Freezing one spin at a time: a lower bound for a C₁₂H₁₀ hydrocarbon with one pentagon and one heptagon in the Hubbard model

The molecule is C₁₂H₁₀, with the SMILES C=C1C=CC=C2C=CC(=C)C2=C1. Its 12 carbons, numbered in that order, have one π orbital each, and the 13 bonds are 1–2–…–10, 11–12, 2–12, 6–11 and 9–11. The Hamiltonian is H = −t Σ hᵢⱼ + U Σ nᵢ↑nᵢ↓, where hᵢⱼ = Σσ (c†ᵢσ cⱼσ + h.c.) hops along a bond. Here t = 1 and U = 2, so energies are in units of t.

We bound E₀, the lowest energy of this finite lattice model with 12 π electrons, from below using only 12×12 matrices.

Bounds are rounded outwards (lower ones down, upper ones up), unless marked “about”. Gaps and percentages come from the printed numbers.

The Hückel levels are −2.383, −1.836, −1.481, −1, −0.829, −0.167, 0.311, 0.475, 1, 1.766, 1.973 and 2.170, so 12 free electrons close a shell below a gap of 0.478. Minimizing the one-body part and the interaction separately gives about −15.39. From above, the best determinant found, which breaks spin symmetry with |n↑ − n↓| up to 0.65, gives −9.500 and a Lanczos vector of spin 0 over 853,776 determinants gives E₀ ≤ −10.310, a correlation energy of 0.810.

Every multiplet has a state with six electrons of each spin. Write H = H↑ + H↓, where H↑ has the up spins' one-body terms and half of the interaction. The down electrons don't move in H↑ (a Falicov–Kimball model), so its minimum is found by freezing them on six atoms, raising those by 1, and filling the lowest six levels. H↓ has the same minimum. There are 924 patterns, and all were bounded in interval arithmetic in 0.08 s. These are the lowest eight and the highest two. A bond is cut if just one of its ends holds a frozen electron.

frozen on | equivalent patterns | bonds cut | moving electrons there | energy ≥
{1, 3, 5, 7, 9, 12} | 1 | 12 | 1.68 | −5.4272
{2, 4, 6, 8, 10, 12} | 1 | 11 | 1.79 | −5.4207
{2, 4, 6, 8, 10, 11} | 1 | 12 | 1.74 | −5.4175
{2, 3, 5, 8, 10, 11} | 1 | 11 | 1.82 | −5.3881
{2, 3, 5, 7, 10, 11} | 1 | 11 | 1.81 | −5.3848
{2, 4, 5, 8, 10, 11} | 1 | 11 | 1.84 | −5.3642
{1, 4, 6, 8, 10, 12} | 1 | 11 | 1.77 | −5.3449
{2, 3, 5, 7, 9, 11} | 1 | 11 | 1.82 | −5.3424
{1, 2, 7, 8, 11, 12} | 1 | 5 | 2.48 | −4.8768
{1, 2, 7, 8, 9, 10} | 1 | 4 | 2.34 | −4.8493

With {1, 3, 5, 7, 9, 12} frozen, the filled levels are −2.026, −1.410, −1.025, −0.729, −0.432 and 0.195, and the next is 1.066. No pattern cuts more than its 12 bonds. Before rounding, the filled levels add up to the table's first energy, so E₀ ≥ 2×(−5.4272) = −10.8544. That closes 89% of the distance from −15.39 to the upper bound and leaves 67% of the correlation energy.

Nothing yet makes the frozen and the moving electrons share one density, as the two spins do at Sᶻ = 0 in any multiplet. Adding Σ wᵢ(nᵢ↑ − nᵢ↓) to H↑ and subtracting it from H↓ leaves H unchanged, and keeps the halves mirror images. A moving electron now pays wᵢ and a frozen one −wᵢ. The table gives densities per spin and atom for the pattern above, each rounded on its own, and tuned values of w, with w₁ = 0.

atom | frozen | moving | trial state | w
1 | 1 | 0.20 | 0.53 | 0
2 | 0 | 0.66 | 0.51 | −0.07
3 | 1 | 0.25 | 0.48 | −0.17
4 | 0 | 0.70 | 0.50 | −0.16
5 | 1 | 0.27 | 0.48 | −0.18
6 | 0 | 0.69 | 0.50 | −0.09
7 | 1 | 0.33 | 0.51 | 0.04
8 | 0 | 0.74 | 0.51 | −0.03
9 | 1 | 0.36 | 0.51 | 0.01
10 | 0 | 0.83 | 0.50 | −0.02
11 | 0 | 0.69 | 0.50 | −0.14
12 | 1 | 0.27 | 0.48 | −0.2

lowest patterns now | bonds cut | filled levels' sum ≥ | Σw over the pattern | energy ≥
{1, 3, 5, 7, 9, 10} | 9 | −5.7366 | −0.32 | −5.4166
{1, 3, 5, 7, 9, 12} | 12 | −5.9164 | −0.5 | −5.4164
{1, 3, 5, 7, 9, 11} | 11 | −5.8557 | −0.44 | −5.4157
{1, 6, 7, 8, 9, 12} | 7 | −5.6765 | −0.27 | −5.4065
{2, 4, 6, 8, 10, 11} | 12 | −5.9156 | −0.51 | −5.4056
{1, 7, 8, 9, 10, 12} | 5 | −5.6055 | −0.2 | −5.4055

So E₀ ≥ 2×(−5.4166) = −10.8332, and the gap shrinks by 4%, to 65% of the correlation energy. For other U and electron numbers N the same steps give:

U | N | a lowest pattern at w = 0 | bonds cut | E₀ ≥ | with tuned w | E₀ ≤ (determinant)
−4 | 12 | {2, 4, 6, 8, 10, 11} | 12 | −32.158 | −32.117 | −29.698
0.5 | 12 | {2, 4, 6, 8, 10, 12} | 11 | −14.034 | −13.993 | −13.882
4 | 12 | {1, 3, 5, 7, 9, 12} | 12 | −8.158 | −8.119 | −5.670
8 | 12 | {1, 3, 5, 7, 9, 12} | 12 | −5.197 | −5.190 | −2.960
16 | 12 | {1, 3, 5, 7, 9, 12} | 12 | −2.875 | −2.873 | −1.495
2 | 10 | {1, 3, 5, 10, 12} | 8 | −12.517 | −11.710 | −10.781
2 | 14 | {2, 4, 5, 6, 9, 11, 12} | 6 | −8.073 | −7.709 | −6.723